Glauber dynamics of a lattice gas on the breathing pyrochlore lattice

Every site of the breathing pyrochlore lattice (each site has 3 up-tetrahedron bonds and 3 down-tetrahedron bonds) has a particle (●) or none (○). A configuration's weight has a factor 3/2 per up-tetrahedron bond with both ends occupied and 1/4 per down-tetrahedron bond with both ends occupied. At rate 1 each site is redrawn given the rest. Bound the generator's least nonzero decay rate Δ, for all large periodic systems whose sides are multiples of 6 cells.

All bounds and ranges are rounded outwards (lower limits down, upper ones up). The percentage width comes from the printed bounds.

Dobrushin's bound. A one-site difference between two coupled copies heals at rate 1. It spreads to a neighbour no faster than its influence, the total variation by which it changes that neighbour's law. So Δ ≥ 1 − Σ influence. Throughout, outside neighbours are treated as independent, even if shared or adjacent, which only adds cases. A site's law, as one neighbour (the partner) changes, with one row for each value of its odds:
other neighbours | odds ●:○ without the partner | P(●) if the partner is ●, ○ | influence
up-tetrahedron bond (largest only):
up-tetrahedron ●●, down-tetrahedron ●●○ | 9:64 | 27/155, 9/73 | 576/11315
up-tetrahedron ●●, down-tetrahedron ●○○ | 9:16 | 27/59, 9/25 | 144/1475
up-tetrahedron ●●, down-tetrahedron ○○○ | 9:4 | 27/35, 9/13 | 36/455
up-tetrahedron ●○, down-tetrahedron ●●○ | 3:32 | 9/73, 3/35 | 96/2555
up-tetrahedron ●○, down-tetrahedron ●○○ | 3:8 | 9/25, 3/11 | 24/275
up-tetrahedron ●○, down-tetrahedron ○○○ | 3:2 | 9/13, 3/5 | 6/65
up-tetrahedron ○○, down-tetrahedron ●○○ | 1:4 | 3/11, 1/5 | 4/55
up-tetrahedron ○○, down-tetrahedron ○○○ | 1:1 | 3/5, 1/2 | 1/10
down-tetrahedron bond (largest only):
up-tetrahedron ●●●, down-tetrahedron ●○ | 27:32 | 27/155, 27/59 | 2592/9145
up-tetrahedron ●●●, down-tetrahedron ○○ | 27:8 | 27/59, 27/35 | 648/2065
up-tetrahedron ●●○, down-tetrahedron ●○ | 9:16 | 9/73, 9/25 | 432/1825
up-tetrahedron ●●○, down-tetrahedron ○○ | 9:4 | 9/25, 9/13 | 108/325
up-tetrahedron ●○○, down-tetrahedron ●○ | 3:8 | 3/35, 3/11 | 72/385
up-tetrahedron ●○○, down-tetrahedron ○○ | 3:2 | 3/11, 3/5 | 18/55
up-tetrahedron ○○○, down-tetrahedron ●○ | 1:4 | 1/17, 1/5 | 12/85
up-tetrahedron ○○○, down-tetrahedron ○○ | 1:1 | 1/5, 1/2 | 3/10
Here 1 − (3·0.1 + 3·108/325) is about −0.30, so it fails.

Pairs. Minus the generator is a sum H of projectors hₓ = 1 − (conditional average over site x), which commute unless adjacent, so H² ≥ H + Σ{h,h′} over bonds. Also {h,h′} ≥ −c(h + h′), with c the two sites' maximal correlation given the rest. The largest distinct values:
bond | their odds without each other | joint weights | c²
up-tetrahedron | 1:1, 1:1 | [[3,2], [2,2]] | 2²/(5·4·5·4) = 1/100
down-tetrahedron | 9:4, 9:4 | [[81,144], [144,64]] | 15552²/(225·208·225·208) = 11664/105625
So the largest c on each bond equals the largest influence, and this gains nothing on Dobrushin.

Clusters. A semidefinite program shares the products in H² among the bonds and the connected sets of k sites, so that each set's Σb{h,h′} + Σah is ≥ 0 for every boundary. Then Δ ≥ 1 − Σa, summed over the sets that contain a site.
k | shapes | boundary cases | Δ ≥ (each a constant) | Δ ≥ (each a depends on the neighbours) | unknowns in the latter | seconds
2 | 2 | 156 | fails (≈ −0.30) | fails (≈ −0.034) | 48 | 0.08
3 | 3 | 1692 | 0.222 | 0.318 | 185 | 3
Without the positive products of non-neighbours, k = 3 gives 0.318.

Upper bound. Δ ≤ ⟨H²⟩/⟨H⟩ for any test function. Take Σεₓuₓ, with u = 1, 0 on ●, ○ and ε having phases in multiples of π/3 whose differences have mean cosine 1 on up-tetrahedron bonds and −1/3 on down-tetrahedron bonds (averaging over the pattern's symmetric images gives every such bond that mean). With dₓ = hₓuₓ, the ratio is 1 + 2Σ_bonds Re(ε*ε′)⟨dd′⟩/Σ_sites |ε|²⟨d²⟩. Each average lies between its extremes over all boundary conditions of a surrounding patch:
patch | ⟨d²⟩ | ⟨dd′⟩ up-tetrahedron | ⟨dd′⟩ down-tetrahedron | Δ ≤
10 sites (0.03 s) | 0.131 to 0.204 | −0.0171 to −0.0075 | 0.0257 to 0.0582 | 0.764
14 sites (0.04 s) | 0.137 to 0.2 | −0.0166 to −0.0083 | 0.0266 to 0.0571 | 0.743
20 sites (0.6 s) | 0.15 to 0.196 | −0.016 to −0.0094 | 0.0285 to 0.0549 | 0.711
Per cell, the last is 1 + (−12·0.0094 − 4·0.0285)/(4·0.196). So 0.318 ≤ Δ ≤ 0.711, a width of 55% of the upper bound.